42 bosons on Haldane's sphere at 2l = 11 with Coulomb repulsion

N = 42 bosons share the 12 orbitals of one Landau level on a sphere, a finite shell with l = 11/2. That is one flux quantum below the value 2l = (1/3) N − 2 of the Read–Rezayi ν = 3 state. With n_m the number of pairs of angular momentum 2l − m (m even), and Haldane's pseudopotentials V_m as coefficients,
H = 0.9602 n₀ + 0.3766 n₂ + 0.2885 n₄ + 0.2515 n₆ + 0.2328 n₈ + 0.2241 n₁₀.
These are the rounded values for 1/r (in units of e²/εℓ) in the n = 0 Landau level, with r the chord in magnetic lengths ℓ and radius √(11/2). There is no neutralizing background. Bound the ground-state energy E.

Bounds are rounded outwards (lower ones down, upper ones up), and the certificate's constant down. Gaps come from the printed numbers.

The 6 numbers n_m ≥ 0 sum to 861. Spread evenly over the pair states they give 426.48, the mean energy of all 7.6×10¹⁰ states. The occupations 6 0 0 0 21 0 0 0 0 0 15 0 of the L_z orbitals give E ≤ 370.02. An unrestricted condensate (0.1 s) gives E ≤ 373.85. Gaps to the best upper bound are given as shares of the 56.46 gained below that mean.

Minimizing ⟨H⟩ over mean n_m, under conditions that every state obeys, bounds E from below. The rank-k density multipole has the square G_k = 42 + 2 Σ R_k(m) n_m ≥ 0, where the 6j symbol in R_k(m) = 12(−1)^m{11/2 11/2 11−m; 11/2 11/2 k} makes it a polynomial in x = (11 − m)(12 − m)/71.5 − 1: R₁ = x, R₂ = (429 x² + 6 x − 143)/280.
With G₁ alone, the minimum 279.08 has n₂ ≈ 348.35 and n₄ ≈ 512.65, where R₁ ≈ 0.259, −0.217 and G₁ = 0. Dually, with rounded multipliers, every V_m ≥ 0.3286 + 0.1853 R₁, and Σ R_k n_m ≥ −21, so E ≥ 861·0.3286 − 21·0.1853 ≥ 279.03.
With G₁ and G₂ alone, the minimum 314.16 has n₀ = 512/13, n₂ = 604.75 and n₁₀ ≈ 216.87, where R₂ ≈ 0.604, −0.403, 0.916 and G₁ = G₂ = 0. Dually, again with rounded multipliers, every V_m ≥ 0.3836 + 0.4584 R₁ + 0.3122 R₂, so E ≥ 861·0.3836 − 21·0.7706 ≥ 314.09.
With G₁, …, G₃ alone, the minimum 354.16 has n₀ ≈ 129.57, n₂ ≈ 381.86, n₆ ≈ 244.15 and n₈ ≈ 105.42, where R₃ ≈ 0.363, −0.393, 0.408, −0.167 and G₁ = G₂ = G₃ = 0.
With G₁, …, G₄ alone, the minimum 355.74 has n₀ ≈ 133.66, n₂ ≈ 363.54, n₄ ≈ 16.74, n₆ ≈ 288.10 and n₁₀ ≈ 58.96, where R₄ ≈ 0.181, 0.055, 0.276, −0.390, 0.720 and G₁ = G₂ = G₃ = G₄ = 0.
Each row gives the bound, and the multipole that its minimum violates most, both from unrounded n_m.
conditions | E ≥ | gap | worst multipole | time
G_k, k ≤ 1 | 279.08 | 161% | G₂ = −693 | <1 ms
G_k, k ≤ 2 | 314.16 | 99% | G₃ = −765 | <1 ms
G_k, k ≤ 3 | 354.16 | 28% | G₄ = −96 | <1 ms
G_k, k ≤ 4 | 355.74 | 25% | all ≥ 0 | <1 ms
Onsager's choice, subtracting the potential's own multipole expansion, gives 348.26 (gap 39%).

A rounded certificate for the full linear program subtracts
0.187 G₁ + 0.128 G₂ + 0.067 G₃ + 0.022 G₄
from H, leaving the constant −16.96800 and pair energies ≥ 0.43244. So E ≥ 861·0.43244 − 16.96800 ≥ 355.36. The best trial state's excess of 14.66 over that sits, by unrounded values, in G₁ (35%), G₂ (30%), G₃ (21%), G₄ (7%) and n₈ (5%), with the other 2% in smaller terms. The unrounded certificate, which isn't printed, proves the stronger 355.74.

In all, 355.74 ≤ E ≤ 370.02, with the lower bound from the unrounded certificate.

The mean n_m at each optimum, and the structure factor from all the unrounded n_m (uncertified):
m | x | spread evenly | linear program | best trial
0 | 0.85 | 253.88 | 133.66 | 160.04
2 | 0.26 | 209.73 | 363.54 | 307.29
4 | −0.22 | 165.58 | 16.74 | 113.60
6 | −0.58 | 121.42 | 288.10 | 144.64
8 | −0.83 | 77.27 | 0 | 128.51
10 | −0.97 | 33.12 | 58.96 | 6.92
G_k/42 for k = 1, …, 11, linear program: 0, 0, 0, 0, 6.58, 13.49, 0.46, 0.44, 7.54, 4.15, 4.41.
Best trial: 0.65, 0.83, 1.08, 1.16, 8.08, 5.21, 5.23, 3.50, 2.84, 6.10, 4.05.

Adding ⟨H⟩ ≤ 370.02 and extremizing each quantity proves that every ground state has 133.66 ≤ ⟨n₀⟩ ≤ 170.30, 186.00 ≤ ⟨n₂⟩ ≤ 378.74, ⟨G₅⟩ ≤ 424.25 and G₁ ≤ 76.4. As L(L + 1) = 35.75 G₁, its angular momentum is L ≤ 51, out of a possible 231.